Testing a trial state with one node for a linear rotor in an axial field

A linear rotor has H = L² + V with V = 6 cos θ + 2 cos²θ, in units of its rotational constant. E₀ < E₁ < … are its levels with L_z = 2. Writing ψ = f(θ) sin²θ e^(2iϕ) turns H into −∇² + V on f, where ∇²f = f″ + 5f′ cot θ, with weight sin⁵θ, and V gains the constant 6. With c = cos θ ∈ [−1, 1] and the constant 6 included, V = 2c² + 6c + 6. The state f = 2/5 + c has as many nodes as the eigenfunction of E₁, and mean energy C. Prove or refute the claim E₁ ≤ C.

Bounds are rounded outwards (lower ones down, upper ones up), and C is rounded towards E₁. Gaps and percentages come from the rounded numbers as printed.

The variational principle covers the trial state only if it is orthogonal to the exact lowest state. Here f′ = −sin θ. Averaging over the normalized measure, ⟨cⁿ⁺²⟩/⟨cⁿ⟩ = (n + 1)/(n + 7) and odd moments vanish, so ⟨c²⟩ = 1/7 and ⟨c⁴⟩ = 1/21. Then
  norm = ⟨c² + 4c/5 + 4/25⟩ = 1/7 + 4/25 = 53/175
  kinetic = ⟨−c² + 1⟩ = −1/7 + 1 = 6/7
  potential = ⟨2c⁴ + 38c³/5 + 278c²/25 + 144c/25 + 24/25⟩ = 2/21 + 278/175 + 24/25 = 1388/525
so C = (6/7 + 1388/525)/(53/175) = 1838/159 < 11.56.

Let ξ = P exp(−∫W dθ) have one node in 0 < θ < π. States that vanish at ξ's node form a subspace of codimension one, on which Barta's argument works on each side, so E₁ ≥ inf U with U = Hξ/ξ = V + div W − W² + (2WP′ − ∇²P)/P and div W = W′ + 5W cot θ. W is chosen to cancel the pole, and primes mean d/dθ. Take P = c + 1/4 and W = −(4/5) sin θ. Then
  2WP′ − ∇²P = −8c²/5 + 6c + 8/5 = (32/5 − 8c/5)(c + 1/4)
  V + div W − W² = 66c²/25 + 6c/5 + 134/25
  U = 66c²/25 − 2c/5 + 294/25
  U − 587/50 = 66c²/25 − 2c/5 + 1/50 = 2(c − 1/10)² + 16c²/25 ≥ 0
so E₁ ≥ 587/50 = 11.74. That exceeds C, so the claim is false.

A second Ritz value is always an upper bound. Take φ = 1 and the orthogonal χ = c. Matrix elements are taken as (g, Hh) = ∫(g′h′ + Vgh). Averaging over the normalized measure, ⟨cⁿ⁺²⟩/⟨cⁿ⟩ = (n + 1)/(n + 7) and odd moments vanish, so ⟨c²⟩ = 1/7 and ⟨c⁴⟩ = 1/21. Then
  (φ, Hφ) = ⟨2c² + 6c + 6⟩ = 2/7 + 6 = 44/7
  (φ, Hχ) = ⟨2c³ + 6c² + 6c⟩ = 6/7
  (χ, Hχ) = ⟨2c⁴ + 6c³ + 5c² + 1⟩ = 2/21 + 5/7 + 1 = 38/21
  ‖χ‖² = ⟨c²⟩ = 1/7
The Ritz values solve (E − 44/7)(E − 38/3) = 36/7, so E₀ ≤ 199/21 − √((67/21)² + 36/7) < 5.57 and E₁ ≤ 199/21 + √((67/21)² + 36/7) < 13.40.

So 11.74 ≤ E₁ ≤ 13.40, a gap of 24% of the spacing E₁ − E₀ (7.02). Numerically (uncertified) E₁ ≈ 12.563. On the same scale the lower bound misses it by 12%, and the upper by 12%.